Handy–Bessis bounds for the potential 0.5r⁴ + 0.5r⁶ (three dimensions, ℓ = 3)

A particle in three dimensions has H = ½p² + V(r), with V = 0.5r⁴ + 0.5r⁶ and ħ = m = 1. Its angular momentum is ℓ = 3. Bound the lowest level of this sector, E₀.

Bounds, including derived ones, are rounded outwards (lower ones down, upper ones up). Widths and widening factors come from the printed numbers.

The reduced radial function u obeys −0.5u″ + Uu = Eu, with U = 6r⁻² + 0.5r⁴ + 0.5r⁶, and vanishes at the origin like r⁴. The lowest state has no node, so μₜ = ∫rᵗ Gu dr, with G = r⁴, are the moments of a positive measure. For a test function Gh, (H − E)Gh = GR with
  R = −0.5h″ − 4r⁻¹h′ + (0.5r⁶ + 0.5r⁴ − E)h.
At E = E₀, ∫GRu dr = 0. Taking h = rᵗ gives
  0.5μₜ₊₆ + 0.5μₜ₊₄ − Eμₜ − 0.5t(t + 7)μₜ₋₂ = 0
With μ₀ = 1, in terms of E, μ₁, μ₋₁, μ₂, μ₃, μ₄ and μ₅,
  μ₆ = 2E − μ₄
  μ₇ = 2Eμ₁ + 8μ₋₁ − μ₅
  μ₈ = 18 − 2E + 2Eμ₂ + μ₄
  μ₉ = 30μ₁ − 2Eμ₁ − 8μ₋₁ + 2Eμ₃ + μ₅

Their Hankel matrix must be positive, also when weighted by r⁻¹. For instance,
  μ₄μ₆ − μ₅² = 2Eμ₄ − μ₄² − μ₅² ≥ 0
  μ₅μ₇ − μ₆² = −4E² + 4Eμ₄ + 2Eμ₁μ₅ − μ₄² − μ₅² + 8μ₅μ₋₁ ≥ 0
Where that fails, some h has R > 0, which the integral above forbids at E₀. At E = 8,
  h = r² − 3.6r + 3.34
  h′ = 2r − 3.6
  h″ = 2
  R = 0.5r⁸ − 1.8r⁷ + 2.17r⁶ − 1.8r⁵ + 1.67r⁴ − 8r² + 28.8r − 35.72 + 14.4r⁻¹
R is positive for r > 0, with minimum 0.21 at r ≈ 0.969. As h > 0 too, the local energy E + R/h exceeds E, and E₀ > 8 (Barta).
At E = 15,
  h = r⁴ − 5r³ + 7.3r² − 0.9r − 3.32
  h′ = 4r³ − 15r² + 14.6r − 0.9
  h″ = 12r² − 30r + 14.6
  R = 0.5r¹⁰ − 2.5r⁹ + 4.15r⁸ − 2.95r⁷ + 1.99r⁶ − 0.45r⁵ − 16.66r⁴ + 75r³ − 131.5r² + 88.5r − 15.9 + 3.6r⁻¹
R is positive for r > 0, with minimum 0.066 at r ≈ 1.97. Here h changes sign at r ≈ 1.60. Kept only where h < 0, so that hR < 0, the test function is a trial state of energy below E, so E₀ < 15.
The table has the best bounds found as more moments are used, each with an exactly checked h. Diagonalization guides the search for E. The interval's width is relative to the first excitation energy in this sector, E₁ − E₀ ≈ 8.72.

moments up to | matrix size | E₀ | width | seconds
r⁶ | 4 | ≥ −0.1 | — | 0.06
r⁸ | 5 | ≥ 8.5 | — | 0.06
r¹⁰ | 6 | [9.8, 13.4] | 0.41 | 0.1
r¹² | 7 | [10.34, 10.76] | 0.048 | 0.1
r¹⁴ | 8 | [10.558, 10.633] | 0.0086 | 0.1
r¹⁶ | 9 | [10.579, 10.594] | 0.0017 | 0.2
r²⁰ | 11 | [10.58703, 10.58762] | 6.8×10⁻⁵ | 0.2
r²⁴ | 13 | [10.587290, 10.587314] | 2.8×10⁻⁶ | 0.3
r²⁸ | 15 | [10.58729814, 10.5872991] | 1.1×10⁻⁷ | 0.4

With moments up to r¹²: leaving out the matrix weighted by r⁻¹ widens the interval to [5.5, 16.2], by a factor of 25. Any positive factor may multiply both the measure and the test function, which changes the recursion. With moments up to r¹², and factors scaled to the diagonalized state's size:

factor | E₀ | width
exp(−1.6r) | [10.48, 10.88] | 0.046
exp(−4r) | [10.34, 10.80] | 0.053
exp(−10r) | [10.15, 12.7] | 0.29
exp(−0.7r²) | [10.53, 10.66] | 0.015
exp(−2r²) | [10.558, 10.636] | 0.0089
exp(−4r²) | [7.6, 11.9] | 0.49

With the factor exp(−2r²),
  R = −0.5h″ + (4r − 4r⁻¹)h′ + (0.5r⁶ + 0.5r⁴ − 8r² + 18 − E)h
  0.5μₜ₊₆ + 0.5μₜ₊₄ − 8μₜ₊₂ + [2(2t + 9) − E]μₜ − 0.5t(t + 7)μₜ₋₂ = 0
At E = 10.55,
  h = r⁶ − 6.6r⁵ + 16.7r⁴ − 21.6r³ + 16.1r² − 6.02r + 1.538
  h′ = 6r⁵ − 33r⁴ + 66.8r³ − 64.8r² + 32.2r − 6.02
  h″ = 30r⁴ − 132r³ + 200.4r² − 129.6r + 32.2
  R = 0.5r¹² − 3.3r¹¹ + 8.85r¹⁰ − 14.1r⁹ + 8.4r⁸ + 38.99r⁷ − 93.331r⁶ − 11.38r⁵ + 224.584r⁴ − 173.96r³ − 130.959r² + 255.071r − 133.4419 + 24.08r⁻¹
R is positive for r > 0, with minimum 0.0020 at r ≈ 0.969. Also h > 0, so E₀ > 10.55.
At E = 10.67,
  h = r⁴ − 3.3r³ + 3.6r² − 2.2r + 0.05
  h′ = 4r³ − 9.9r² + 7.2r − 2.2
  h″ = 12r² − 19.8r + 7.2
  R = 0.5r¹⁰ − 1.65r⁹ + 2.3r⁸ − 2.75r⁷ − 6.175r⁶ + 25.3r⁵ − 5.445r⁴ − 46.189r³ + 32.788r² + 24.574r − 32.0335 + 8.8r⁻¹
R is positive for r > 0, with minimum 0.0057 at r ≈ 1.09. Here h changes sign at r ≈ 0.0236 and 2.07, so E₀ < 10.67.

moments up to | E₀ with this factor | width | seconds
r⁶ | ≥ 7.9 | — | 0.05
r⁸ | [10.13, 12.5] | 0.27 | 0.08
r¹⁰ | [10.26, 10.65] | 0.045 | 0.09
r¹² | [10.558, 10.636] | 0.0089 | 0.1
r¹⁴ | [10.5832, 10.598] | 0.0017 | 0.1
r¹⁶ | [10.5852, 10.58761] | 2.8×10⁻⁴ | 0.2
r²⁰ | [10.587270, 10.587341] | 8.1×10⁻⁶ | 0.2
r²⁴ | [10.58729798, 10.5873002] | 2.5×10⁻⁷ | 0.3

Together, these bounds put E₀ in [10.58729814, 10.5872991].

Perturbation theory about the oscillator 8r², whose lowest state is r⁴ exp(−2r²), multiplies that state by 1 + h₁ + h₂ + …, with
  h₁ = (2379r² − 252r⁴ − 64r⁶)/3072
  h₂ = (10138635r² + 49992930r⁴ − 12239760r⁶ − 2070240r⁸ + 359424r¹⁰ + 40960r¹²)/188743680
Its partial sums, of the terms as rounded, compare with the best bounds on E₀ as follows.

order | energy term | sum | (sum − nearer bound)/(E₁ − E₀)
0 and 1 | 11295/1024 ≈ 11.03027 | 11.03027 | 0.051
2 | ≈ −0.48345 | 10.54682 | −0.0046
3 | ≈ 0.03240 | 10.57922 | −9.3×10⁻⁴
4 | ≈ 0.00662 | 10.58584 | −1.7×10⁻⁴
5 | ≈ 0.01179 | 10.59763 | 0.0012
6 | ≈ −0.03695 | 10.56068 | −0.0031

Let E* be the lowest level for ℓ = 4. With test functions r⁵ exp(−2r²) h,
  R = −0.5h″ + (4r − 5r⁻¹)h′ + (0.5r⁶ + 0.5r⁴ − 8r² + 22 − E)h
  0.5μₜ₊₆ + 0.5μₜ₊₄ − 8μₜ₊₂ + [2(2t + 11) − E]μₜ − 0.5t(t + 9)μₜ₋₂ = 0
  μ₆ = −44 + 2E + 16μ₂ − μ₄
  μ₇ = −52μ₁ + 2Eμ₁ + 10μ₋₁ + 16μ₃ − μ₅
  μ₈ = 66 − 2E − 76μ₂ + 2Eμ₂ + 17μ₄
At E = 13.5,
  h = r⁴ − 7r³ + 16r² − 12r + 5.2
  h′ = 4r³ − 21r² + 32r − 12
  h″ = 12r² − 42r + 32
  R = 0.5r¹⁰ − 3.5r⁹ + 8.5r⁸ − 9.5r⁷ + 2.6r⁶ + 50r⁵ − 100.9r⁴ − 47.5r³ + 196.4r² − 24r − 131.8 + 60r⁻¹
R is positive for r > 0, with minimum 0.12 at r ≈ 0.815. Also h > 0, so E* > 13.5.
At E = 14.04,
  h = r⁴ − 3r³ + 2.87r² − 1.7r − 0.25
  h′ = 4r³ − 9r² + 5.74r − 1.7
  h″ = 12r² − 18r + 5.74
  R = 0.5r¹⁰ − 1.5r⁹ + 1.935r⁸ − 2.35r⁷ − 6.69r⁶ + 23.15r⁵ + 0.875r⁴ − 46.28r³ + 21.8052r² + 33.668r − 33.56 + 8.5r⁻¹
R is positive for r > 0, with minimum 0.029 at r ≈ 1.10. Here h changes sign at r ≈ 2.03, so E* < 14.04.
Moments up to r²⁴ put E* in [13.92769320, 13.9276952], and E* − E₀ in [3.34039410, 3.34039706].